Barta's rule for hard-core bosons on a square pyramid

The bonds ⟨ij⟩ are 1–2, 1–4, 1–5, 2–3, 2–5, 3–4, 3–5, 4–5. N bosons, at most one to a site, have H = Σ [V nᵢnⱼ + t(bᵢ†bⱼ + bⱼ†bᵢ)]. Does Barta's rule, that E₀ ≥ min Hψ/ψ for positive ψ, apply to the lowest level E₀ of the sector named? Enclose that level.
  (a) N = 3; t = 1; V = 6 on 1–2, 1–4, 2–3, 3–4 and 3 elsewhere; even under the site swap (1 2)(3 4) and even under the site swap (1 3)(2 4)
  (b) N = 3; t = 2; V = −1; even under the site swap (1 2)(3 4) and even under the site swap (1 3)(2 4)
  (c) N = 3; t = 2 on 1–2, 1–4, 2–3, 3–4 and 3 elsewhere; V = 8 on 1–2, 1–4, 2–3, 3–4 and −1 elsewhere; even under the site swap (1 2)(3 4) and even under the site swap (1 3)(2 4)
  (d) N = 3; t = 1; V = −2; even under the site swap (1 2)(3 4) and even under the site swap (1 3)(2 4)

Bounds are rounded outwards (lower ones down, upper ones up). Percentages come from the rounded numbers as printed.

(a) The amplitudes (with their weights) are ψ₁ on 11100 (4), ψ₂ on 11001 (2), ψ₃ on 10101 (2), ψ₄ on 10011 (2). The weight w counts the configurations that share an amplitude, up to a sign. H is symmetric for the squared norm Σ wψ², and ⟨H⟩ = Σ wψ(Hψ)/Σ wψ². Now
  (Hψ)₁ = 14ψ₁ + ψ₂ + ψ₃ + ψ₄
  (Hψ)₂ = 2ψ₁ + 12ψ₂ + 2ψ₃
  (Hψ)₃ = 2ψ₁ + 2ψ₂ + 6ψ₃ + 2ψ₄
  (Hψ)₄ = 2ψ₁ + 2ψ₃ + 12ψ₄
The rule needs every off-diagonal element of H to be negative or zero. Around ψ₂ → ψ₁ → ψ₃ → ψ₂ the elements are 2, 1, 2. An odd number are positive, and changing the signs of amplitudes keeps the elements' product. So they cannot all be made negative, and the rule does not apply.

For an upper bound, ψ = (−1, −3, 12, −3) has Hψ = (−8, −14, 58, −14) and ⟨H⟩ = (32 + 84 + 1392 + 84)/(4 + 18 + 288 + 18) = 199/41 ≤ 4.8537. Yet (3, 2, 1, 2) goes to (47, 32, 20, 32), from which the rule would give the false E₀ ≥ 47/3.

Making every off-diagonal element negative can only lower E₀, as replacing ψ by |ψ| shows, and then the rule holds. That matrix maps (2, 3, 9, 3) to (13, 14, 38, 14), so E₀ ≥ 38/9 ≥ 4.2222. Completing squares keeps the signs:
  ⟨ψ|H − 24/5|ψ⟩ = (2/45)(5ψ₁ + 18ψ₂ + 5ψ₃)² + (2/45)(5ψ₁ + 5ψ₃ + 18ψ₄)² + (8/45)(10ψ₁ + ψ₃)² + (84/5)ψ₁² ≥ 0,
so E₀ ≥ 24/5.

Hence 4.8 ≤ E₀ ≤ 4.8537, a gap of 4.7% of the trial energy's depth below the best unsymmetrized configuration (at 6). Numerically (uncertified) E₀ ≈ 4.8377, so the lower bound has 70% of the slack.

(b) Now
  (Hψ)₁ = 2ψ₁ + 2ψ₂ + 2ψ₃ + 2ψ₄
  (Hψ)₂ = 4ψ₁ − 3ψ₂ + 4ψ₃
  (Hψ)₃ = 4ψ₁ + 4ψ₂ − 2ψ₃ + 4ψ₄
  (Hψ)₄ = 4ψ₁ + 4ψ₃ − 3ψ₄
Around ψ₂ → ψ₁ → ψ₃ → ψ₂ the elements are 4, 2, 4, so again the rule does not apply.

For an upper bound, ψ = (1, −6, 7, −6) has Hψ = (−8, 50, −58, 50) and ⟨H⟩ = (−32 − 600 − 812 − 600)/(4 + 72 + 98 + 72) = −1022/123 ≤ −8.3089. Yet (3, 2, 3, 2) goes to (20, 18, 22, 18), from which the rule would give the false E₀ ≥ 20/3.

With its off-diagonal elements made negative, H maps (5, 9, 11, 9) to (−48, −91, −114, −91), so E₀ ≥ −114/11 ≥ −10.3637. Better,
  ⟨ψ|H + 42/5|ψ⟩ = (2/135)(20ψ₁ + 27ψ₂ + 20ψ₃)² + (2/135)(20ψ₁ + 20ψ₃ + 27ψ₄)² + (1/270)(−65ψ₁ + 16ψ₃)² + (141/10)ψ₁² ≥ 0,
so E₀ ≥ −42/5.

Hence −8.4 ≤ E₀ ≤ −8.3089, a gap of 1.7% of the trial energy's depth below the best unsymmetrized configuration (at −3). Numerically E₀ ≈ −8.3091, so the lower bound has over 99% of the slack.

(c) Now
  (Hψ)₁ = 20ψ₁ + 3ψ₂ + 3ψ₃ + 3ψ₄
  (Hψ)₂ = 6ψ₁ + 6ψ₂ + 4ψ₃
  (Hψ)₃ = 6ψ₁ + 4ψ₂ − 2ψ₃ + 4ψ₄
  (Hψ)₄ = 6ψ₁ + 4ψ₃ + 6ψ₄
Around ψ₂ → ψ₁ → ψ₃ → ψ₂ the elements are 6, 3, 4, so again the rule does not apply.

For an upper bound, ψ = (0, −3, 8, −3) has Hψ = (6, 14, −40, 14) and ⟨H⟩ = (−84 − 640 − 84)/(18 + 128 + 18) = −202/41 ≤ −4.9268. Yet (3, 1, 1, 1) goes to (69, 28, 24, 28), from which the rule would give the false E₀ ≥ 23.

With its off-diagonal elements made negative, H maps (2, 4, 9, 4) to (−11, −24, −62, −24), so E₀ ≥ −62/9 ≥ −6.8889. Better,
  ⟨ψ|H + 5|ψ⟩ = (2/11)(6ψ₁ + 11ψ₂ + 4ψ₃)² + (2/11)(6ψ₁ + 4ψ₃ + 11ψ₄)² + (2/11)(18ψ₁ + ψ₃)² + 28ψ₁² ≥ 0,
so E₀ ≥ −5.

Hence −5 ≤ E₀ ≤ −4.9268, a gap of 2.5% of the trial energy's depth below the best unsymmetrized configuration (at −2). Numerically E₀ ≈ −4.9764, so the upper bound has 68% of the slack.

(d) Now
  (Hψ)₁ = −2ψ₁ + ψ₂ + ψ₃ + ψ₄
  (Hψ)₂ = 2ψ₁ − 6ψ₂ + 2ψ₃
  (Hψ)₃ = 2ψ₁ + 2ψ₂ − 4ψ₃ + 2ψ₄
  (Hψ)₄ = 2ψ₁ + 2ψ₃ − 6ψ₄
Around ψ₂ → ψ₁ → ψ₃ → ψ₂ the elements are 2, 1, 2, so again the rule does not apply.

For an upper bound, ψ = (−2, 10, −9, 10) has Hψ = (15, −82, 72, −82) and ⟨H⟩ = (−120 − 1640 − 1296 − 1640)/(16 + 200 + 162 + 200) = −2348/289 ≤ −8.1245. Yet (2, 1, 2, 1) goes to (0, 2, 0, 2), from which the rule would give the false E₀ ≥ 0.

With its off-diagonal elements made negative, H maps (4, 9, 9, 9) to (−35, −80, −80, −80), so E₀ ≥ −80/9 ≥ −8.8889. Better,
  ⟨ψ|H + 41/5|ψ⟩ = (2/55)(10ψ₁ + 11ψ₂ + 10ψ₃)² + (2/55)(10ψ₁ + 10ψ₃ + 11ψ₄)² + (2/1705)(−90ψ₁ + 31ψ₃)² + (1244/155)ψ₁² ≥ 0,
so E₀ ≥ −41/5.

Hence −8.2 ≤ E₀ ≤ −8.1245, a gap of 3.6% of the trial energy's depth below the best unsymmetrized configuration (at −6). Numerically E₀ ≈ −8.1268, so the lower bound has 97% of the slack.